Moment hierarchy for the spin-1/2 Heisenberg model on the stacked J₁–J₂ honeycomb lattice, J = (1, 1, 1)

Spins 1/2 sit on the infinite stacked J₁–J₂ honeycomb lattice (identical layers directly above each other). Its 3D cell has two sites (A1, A2), and A2(−1,0,0) is A2 shifted by (−1,0,0) cells. Each cell's eleven bonds form three symmetry classes:
class 1, J₁ = 1: A1–A2, A1–A2(−1,0,0), A1–A2(0,−1,0) (in a layer, making sheets)
class 2, J₂ = 1: A1–A1(1,0,0), A1–A1(0,1,0), A1–A1(1,−1,0), A2–A2(1,0,0), A2–A2(0,1,0), A2–A2(1,−1,0) (in a layer, making sheets)
class 3, J₃ = 1: A1–A1(0,0,1), A2–A2(0,0,1) (between layers, making chains)
H = Σ J Sᵢ·Sⱼ counts each bond once, with ħ = 1. Bound the ground-state energy per site, e.

Bounds and proved ranges are rounded outwards (lower ends down, upper ends up). Gaps and percentages come from the printed numbers.

Let c₁, c₂, c₃ be the means of ⟨S·S⟩ over each class. Then e = 1.5 c₁ + 3c₂ + c₃. Adding angular momenta shows 3c₁ + 6c₂ + 2c₃ ≥ −13/4 on an eleven-arm star. Multiplying by 0.5 gives e ≥ −1.6250.

Any state bounds e from above. These repeat a unit along the given cell vectors, perhaps with commuting or disjoint gates on top, so that interval arithmetic can evaluate them on the infinite lattice.
optimized unit | repeated by | e ≤
four unentangled spins | (1,0,0) (0,1,1) (0,1,−1) | −0.625 + 10⁻⁶
four spins with 22 commuting gates exp(−iθSᶻSᶻ), one a bond, in local axes | (1,0,0) (0,1,1) (0,1,−1) | −0.7969
one 16-site cluster | (2,−2,0) (1,1,0) (0,0,2) | −0.7322
one 16-site cluster joined by four 4-site gates | (2,−2,0) (1,1,0) (0,0,2) | −0.7736

The matrix ⟨P†Q⟩ over any list of operators is positive semidefinite in every state. A ground state averaged over symmetries keeps its energy, so entries can be equated under translations and 24 point operations, and many vanish or coincide by spin symmetries and time reversal. Optimizing over the remaining entries, or moments, is a semidefinite program, whose dual certificate is verified in interval arithmetic. The list is centred on A1, with 1 included, and reach is the sum of an operator's sites' distances from the centre, in bonds. For example, with A1, A2, A1(1,0,0) as sites 0 to 2, the matrix's real part, summed over components, includes
P \ Q | S₀ | S₁ | S₂ | iS₀×S₁ | iS₀×S₂
S₀ | 3/4 | c₁ | c₂ | −c₁ | −c₂
S₁ | c₁ | 3/4 | c₁ | c₁ | 0
S₂ | c₂ | c₁ | 3/4 | 0 | c₂
iS₀×S₁ | −c₁ | c₁ | 0 | 3/8 − (1/2)c₁ | (1/2)c₁
iS₀×S₂ | −c₂ | 0 | c₂ | (1/2)c₁ | 3/8 − (1/2)c₂

rung | operators added (how many) | moments | e ≥ | relative gap to −0.7969 | uncertified c₁, c₂, c₃ | seconds
1 | Sᵢ to reach 1 (12) | 10 | −1.9688 | 147% | −0.125, −0.344, −0.750 | <0.1
2 | Sᵢ to reach 3 (148) | 105 | −1.9688 | 147% | −0.125, −0.344, −0.750 | 0.2
3 | Sᵢ·Sⱼ on bonds to reach 3 (106) | 316 | −1.3349 | 68% | −0.098, −0.226, −0.510 | 0.4
4 | Sᵢ×Sⱼ on bonds to reach 2 (26) | 361 | −0.9659 | 21% | −0.097, −0.159, −0.344 | 0.5
5 | rank-2 SᵢSⱼ on bonds to reach 2 (26) | 361 | −0.9659 | 21% | −0.097, −0.159, −0.344 | 0.7
6 | products of spins two steps apart to reach 2 (243) | 1263 | −0.9351 | 17% | −0.096, −0.152, −0.337 | 3
7 | Sᵢ·Sⱼ on bonds to reach 4 (172); Sᵢ×Sⱼ on bonds to reach 4 (172); rank-2 SᵢSⱼ on bonds to reach 4 (172) | 3326 | −0.9191 | 15% | −0.094, −0.149, −0.330 | 20
Rank 2 is the symmetric traceless part of the tensor product, and pairs two steps apart get all three products. Three-spin products live on connected triples, as Sᵢ(Sⱼ·Sₖ) and Sᵢ·(Sⱼ×Sₖ). The levels of a two-arm star require 2c₃ ≥ −1, but rungs 1, 2 and 3 have −1.500, −1.500 and −1.020. Rung 4 has −0.688.

Starting from rung 6's −0.9351, each group of operators is either dropped or extended by one shell, and the extensions' gains were used to choose rung 7:
operators | e ≥ if dropped | next reach (how many) | moments | e ≥ if extended
Sᵢ | −0.9655 | not run | – | –
Sᵢ·Sⱼ on bonds | −0.9351 | 4 (172) | 1683 | −0.9351
Sᵢ×Sⱼ on bonds | −0.9555 | 3 (106) | 2101 | −0.9194
rank-2 SᵢSⱼ on bonds | −0.9351 | 3 (106) | 2101 | −0.9351
products of spins two steps apart | −0.9659 | not run | – | –
three-spin products | absent | 2 (220) | 2448 | −0.9351
Dropping products of spins two steps apart costs most, 0.0308 or 22% of that rung's gap. Of the extensions that were run, that of Sᵢ×Sⱼ on bonds gains most, 0.0157 or 11% of that rung's gap. Adding Sᵢ·Sⱼ on bonds gained 0.6339 at first, but none of that is lost by dropping them now.

Rung 7 raises the −1.6250 worked out above to −0.9191, with a separate certificate that isn't printed. So −0.9191 ≤ e ≤ −0.7969, which is 0.1719 to 0.2941 below the unentangled state's −0.625. Diagonalizing 18 sites with periods (2,−1,−1) (1,0,2) (1,−2,1) gives an uncertified −0.6366, which the upper bound rules out for the infinite lattice. Minimizing and maximizing a mean under rung 6 and e ≤ −0.7969 bounds it too.
symmetry-averaged mean | rung 7, uncertified | best trial state | proved range
c₁ | −0.094 | −0.106 | −0.239 to 0.037
c₂ | −0.149 | −0.112 | −0.202 to −0.038
c₃ | −0.330 | −0.301 | −0.455 to −0.100
S·S on A1–A2(0,0,1) (2 steps) | 0.056 | not run | −0.057 to 0.136
S·S on A1–A2(1,−1,0) (2 steps) | 0.108 | not run | −0.124 to 0.247
S·S on A1–A2(1,−1,1) (3 steps) | −0.101 | not run | −0.308 to 0.164
S·S on A1–A2(0,0,2) (3 steps) | −0.042 | not run | not run

At other values of J₃, rung 6 and a state with commuting gates, its repeating unit and angles chosen afresh for each row, give these bounds, beside the rung's uncertified means:
J₃ | e ≥ | e ≤ | relative gap | c₁ | c₂ | c₃ | S·S on A1–A2(0,0,1)
0.25 | −0.7281 | −0.5961 | 22% | −0.11 | −0.17 | −0.18 | 0.03
0.5 | −0.7841 | −0.6445 | 22% | −0.10 | −0.17 | −0.26 | 0.05
0.75 | −0.8548 | −0.7243 | 18% | −0.10 | −0.16 | −0.30 | 0.06
1.25 | −1.0224 | −0.8746 | 17% | −0.09 | −0.14 | −0.36 | 0.06
1.5 | −1.1148 | −0.9564 | 17% | −0.09 | −0.14 | −0.38 | 0.06
2 | −1.3110 | −1.1293 | 16% | −0.09 | −0.12 | −0.40 | 0.06